Weighted Anderson clusters for a spin-(1, ½) Heisenberg strip with two sites, one square and four pentagons per cell

Each cell n ∈ ℤ has spins aₙ and bₙ of lengths 1 and ½ (ħ = 1), and

H = Σₙ [aₙ·aₙ₊₁ + aₙ·bₙ₊₁ + bₙ·aₙ₊₂ + bₙ·bₙ₊₂].

Bound the ground-state energy per cell, e, by sharing each coupling among its copies in a finite cluster, equally and then optimally.

Gaps come from the printed, rounded bounds.

If the translates of K add up to H, then e is at least K's lowest level. All bounds are verified and rounded outwards. On the consecutive sites b₁, a₂, b₂, a₃, b₃ (written b₁…b₃), equal shares give

K = a₂·a₃ + a₂·b₃ + b₁·a₃ + b₁·b₃.

The sectors of K begin at −3.75 for total spin ½ (6 multiplets), −2.75 for 3/2 (7), −0.75 for 5/2 (4) and 2.25 for 7/2 (1). So e ≥ −3.75.

On a₁…b₃, equal shares give

K = (1/2) (a₁·a₂ + a₂·a₃ + a₁·b₂ + a₂·b₃) + b₁·a₃ + b₁·b₃.

The sectors of K begin at −3.403 for total spin ½ (13 multiplets), −2.835 for 3/2 (17), −1.721 for 5/2 (12), −0.074 for 7/2 (5) and 2.25 for 9/2 (1). So e ≥ −3.403.

The lowest multiplet has ⟨a₁·a₂⟩ = −1.29 and ⟨a₂·a₃⟩ = −1.38; ⟨a₁·b₂⟩ = −0.95 and ⟨a₂·b₃⟩ = −0.69. To first order, moving part of a positive coupling to a copy with a higher mean raises the level. Optimizing and rounding gives

K = 0.5 a₁·a₂ + 0.5 a₂·a₃ + a₂·b₃ + b₁·a₃ + b₁·b₃.

The sectors of K begin at −3.3314 for total spin ½, −3.3314 for 3/2, −2.192 for 5/2, −0.395 for 7/2 and 2.25 for 9/2. So e ≥ −3.332. These shares leave b₂ out altogether.

Matrix-product states of bond dimension χ give e ≤ −1.834 (χ = 2), −2.084 (χ = 4), −2.181 (χ = 8), −2.211 (χ = 16), −2.225 (χ = 32) and −2.230 (χ = 48). For 8 of the 12 clusters tried, picked by their results, the table has the lower bound with equal shares, that level's total spin, and the bound with optimized shares. A gap is the distance to −2.230 as a fraction of |e| ≈ 2.230.

cluster | spins | states | equal shares | total spin | gap | optimized | gap | time
b₁…b₃ | 5 | 72 | −3.75 | ½ | 68% | −3.75 | 68% | 0.01 s
a₁…b₃ | 6 | 216 | −3.403 | ½ | 53% | −3.332 | 49% | 0.04 s
a₁…a₄ | 7 | 648 | −3.050 | ½ | 37% | −3.042 | 36% | 0.06 s
a₁…b₄ | 8 | 1296 | −2.911 | 0 | 31% | −2.740 | 23% | 0.1 s
b₁…b₅ | 9 | 2592 | −2.745 | ½ | 23% | −2.586 | 16% | 0.3 s
a₁…a₅ | 9 | 3888 | −2.771 | 0 | 24% | −2.655 | 19% | 0.3 s
a₁…b₅ | 10 | 7776 | −2.706 | ½ | 21% | −2.573 | 15% | 0.8 s
b₁…b₆ | 11 | 15552 | −2.706 | 0 | 21% | −2.563 | 15% | 5 s

So −2.563 ≤ e ≤ −2.230. The lower bound comes from the row b₁…b₆, whose shares are listed below. On b₁…b₅ optimizing gains 0.159. With the rest kept equal, reweighting aₙ·aₙ₊₁ alone recovers 35% of the unrounded gain; aₙ·bₙ₊₁ alone, 8%; bₙ·aₙ₊₂ alone, 8%; bₙ·bₙ₊₂ alone, 28% (separate gains need not add up).

On b₁…b₆, the rounded shares below, listed from left to right, prove e ≥ −2.563. At the optimum, some state of the lowest level gives all copies of a term one mean. The means are uncertified.

term | copies' means at equal shares | new shares | common mean at the optimum | trial state
aₙ·aₙ₊₁ | −1.48, −0.72, −0.72, −1.48 | 0.11, 0.39, 0.39, 0.11 | −1.156 | −0.918
aₙ·bₙ₊₁ | −0.70, −0.46, −0.85, −0.74 | 0.32, 0.37, 0.22, 0.09 | −0.571 | −0.583
bₙ·aₙ₊₂ | −0.74, −0.85, −0.46, −0.70 | 0.09, 0.22, 0.37, 0.32 | −0.571 | −0.583
bₙ·bₙ₊₂ | −0.35, −0.13, −0.13, −0.35 | 0.27, 0.23, 0.23, 0.27 | −0.264 | −0.147

Periodic rings have the uncertified energies per cell −2.1812 for 5 cells (above [−2.563, −2.230]) and −2.3046 for 6 (inside).

With coupling J on bₙ·bₙ₊₂, the cluster a₁…b₃ has these rounded best shares. The upper bounds use χ ≤ 16.

J | equal-share bound | shares of aₙ·aₙ₊₁ | aₙ·bₙ₊₁ | e ≥ | e ≤
0.25 | −3.159 | 0.5, 0.5 | 0, 1 | −3.123 | −2.142
0.5 | −3.225 | 0.5, 0.5 | 0, 1 | −3.181 | −2.146
1.5 | −3.635 | 0.5, 0.5 | 0, 1 | −3.528 | −2.295
2 | −3.906 | 0.5, 0.5 | 0, 1 | −3.761 | −2.441